Heat-bath dynamics of the ferromagnetic Ising chain in a field

Each site of an infinite chain has a spin + or −. A configuration's weight has a factor 4 for each pair of equal neighbours and 3/2 for each + spin. At rate 1 each site is redrawn given all the others. Bound the generator's gap Δ in equilibrium.

All bounds are rounded outwards (lower ones down, upper ones up). The percentage width comes from the printed bounds.

Minus the generator is H = Σhᵢ, with projectors hᵢ = 1 − (conditional average over site i). In each context, with a dot for that site, the odds of +:− are
24:1 in +·+
3:2 in +·− −·+
3:32 in −·−

Path coupling gives Δ ≥ κ if a one-site difference between two copies always heals faster, by κ, than it spreads. It spreads to a neighbour at the difference of that neighbour's two flip rates. The worst contexts, one for each net rate:
context | healing rate | spreading rates at offsets −1,1 | net
++·++ | 1 | 9/25, 9/25 | 7/25
++·+− | 1 | 9/25, 18/35 | 22/175
−+·+− | 1 | 18/35, 18/35 | −1/35
So it fails.

On 2 free sites (in parentheses) between fixed ones, the nonzero blocks of H are
+(++,+−,−+,−−)+: [[2,−1,−1,0], [−24,34,0,−10], [−24,0,34,−10], [0,−15,−15,30]]/25, eigenvalues 0, 16/25, 34/25, 2
+(++,+−,−+,−−)− (and 1 more with this spectrum): [[77,−70,−7,0], [−105,175,0,−70], [−168,0,328,−160], [0,−105,−15,120]]/175, characteristic polynomial x(x − 2)(875x² − 1750x + 713), eigenvalues 0, 0.570, 1.43, 2
−(++,+−,−+,−−)−: [[28,−14,−14,0], [−21,53,0,−32], [−21,0,53,−32], [0,−3,−3,6]]/35, eigenvalues 0, 17/35, 53/35, 2

On 3 free sites, the slowest blocks of H are
+(+++,++−,+−+,+−−,−++,−+−,−−+,−−−)− (and 1 more with this spectrum): [[84,−70,−7,0,−7,0,0,0], [−105,182,0,−70,0,−7,0,0], [−168,0,398,−160,0,0,−70,0], [0,−105,−15,190,0,0,0,−70], [−168,0,0,0,308,−70,−70,0], [0,−168,0,0,−105,433,0,−160], [0,0,−105,0,−105,0,370,−160], [0,0,0,−105,0,−15,−15,135]]/175, eigenvalues 0, 0.393, 1, 1.37, 1.61, …
−(+++,++−,+−+,+−−,−++,−+−,−−+,−−−)−: [[147,−70,−7,0,−70,0,0,0], [−105,245,0,−70,0,−70,0,0], [−168,0,488,−160,0,0,−160,0], [0,−105,−15,280,0,0,0,−160], [−105,0,0,0,245,−70,−70,0], [0,−105,0,0,−105,370,0,−160], [0,0,−15,0,−105,0,280,−160], [0,0,0,−15,0,−15,−15,45]]/175, eigenvalues 0, 0.312, 1, 1.34, 1.69, …

A short certificate, checked exactly, is M = {h₁,h₂} + ΣᵢΣ_P aᵢ(P) Pᵢ ≥ 0, where h = ΣP, with one projector P for each context:
context | a₁, a₂ | 1 − Σa
+·+ | 0.4, 0.51 | 0.09
+·− | 0.3, 0.61 | 0.09
−·+ | 0.62, 0.29 | 0.09
−·− | 0.45, 0.46 | 0.09
The anticommutators have total weight 1 at distance 1, as in H², and farther terms commute and have products ≥ 0. So the translates of M add up to at most H² − 0.09H, and Δ ≥ 0.09.

The transfer matrix on +, − is [[12,2], [3,8]]/2. From 2x² − 20x + 45 = 0 its top eigenvalue is (10 + √10)/2, with left vector (1, 0.3874) and right (1, 0.5811). Unrounded, these give P(++) = 0.744, P(+−) = 0.072, P(−+) = 0.072, P(−−) = 0.112.

Upper bounds. A test function Σₓe^(ikx)uₓ gives Δ ≤ f/S, its Dirichlet form over its variance, per site. Below, [w] is 1 where the string w occurs and 0 elsewhere. For u = spin at k = 0, f sums probability × rate × |change|² over one direction of each move that contributes: +(−→+)+ 0.02827 × 24/25 × 4; +(−→+)− 0.04381 × 3/5 × 4; −(−→+)+ 0.04381 × 3/5 × 4; −(−→+)− 0.06789 × 3/35 × 4. S is the Fourier sum of the covariances at all distances, and both come from unrounded values. The best few distinct bounds from each length of string, with k the best multiple of π/2 or π/3 for each u:
u | mean | covariance at distance 0, 1, … | k | S | f | Δ ≤
spin | 0.632 | 0.600, 0.312, 0.162 | 0 | 1.897 | 0.3421 | 0.181
[++] | 0.744 | 0.190, 0.125, 0.0648 | 0 | 0.709 | 0.161 | 0.228
[−−] | 0.112 | 0.0992, 0.0554, 0.0288 | 0 | 0.330 | 0.0758 | 0.230
[+++] | 0.678 | 0.218, 0.158, 0.104 | 0 | 0.966 | 0.269 | 0.279
[−−−] | 0.0679 | 0.0633, 0.0367, 0.0205 | 0 | 0.222 | 0.0633 | 0.286
[++++] | 0.619 | 0.236, 0.181, 0.132, 0.0861 | 0 | 1.22 | 0.393 | 0.323
Optimizing u on 2, 3, 4, 7, 9 sites (2, 4, 8, 64, 256 parameters, 0.6 s) gives Δ ≤ 0.1787, 0.1761, 0.1749, 0.1740, 0.1740 at k = 0.

Lower bounds. Let εₘ be the least nonzero level of m consecutive terms with the worst fixed boundary. Terms more than 1 apart commute, so their products are ≥ 0, and ‖h‖ ≤ 1. Squaring the block and adding its translates, as Knabe did, then gives Δ ≥ (mεₘ − 1)/(m − 1). Gosset and Mozgunov's weights j(m + 1 − j) on the terms give (75/77)(ε₈ − 1/15) at m = 8. More flexibly, a semidefinite program makes Σᵢⱼhᵢhⱼ/(m − |i − j|) − γΣhᵢ/m + Y⊗1 − 1⊗Y ≥ 0 on the block, where Y acts on the excited states of m − 1 terms, within each class of strings that they connect. Over all translates Y cancels and only distant products are missing, so H² ≥ γH and Δ ≥ γ.
m | largest matrix | εₘ ≥ | that boundary | Knabe | Gosset–Mozgunov | unknowns in Y | γ | seconds
2 | 4 | 17/35 | −…− | none | none | 4 | 0.0939 | 0.02
3 | 8 | 0.3118 | −…− | none | 0.0163 | 24 | 0.125 | 0.02
4 | 16 | 0.2395 | −…− | none | 0.0470 | 112 | 0.147 | 0.04
5 | 32 | 0.2056 | −…− | 0.007 | 0.0686 | 480 | 0.161 | 0.2
6 | 64 | 0.1887 | −…− | 0.0264 | 0.0845 | 1984 | 0.1683 | 2
7 | 128 | 0.1801 | −…− | 0.0434 | 0.0967 | 8064 | 0.1712 | 77
8 | 256 | 0.1757 | −…− | 0.0579 | 0.106 | – | not run | 0.2

What mattered at m = 6. Each version of that inequality is limited by a worst block state (uncertified), whose products at distance 0, 1, … add up to about the best γ, in units of its energy. With Y = 0 it has 5, 18, 27, 27, 18, 5% of its energy on successive terms, whereas Y forces equal shares.
version | % of its energy in the leading contexts | products by distance | γ
Y = 0 | +·−: 33, −·+: 33, −·−: 26, +·+: 8 | 1.0000, −0.9797, 0.0072, 0.0020, 0.0004, ≈0 | 0.0299
no products beyond distance 1 | −·−: 33.2, +·−: 30.3, −·+: 30.3, +·+: 6.2 | 1.0000, −0.9016 | 0.0983
full | +·−: 33.5, −·+: 33.5, +·+: 19.1, −·−: 13.9 | 1.000, −0.849, 0.009, 0.004, 0.002, 0.002 | 0.1683

So 0.1712 ≤ Δ ≤ 0.1740, a width of 1.6% of the upper bound.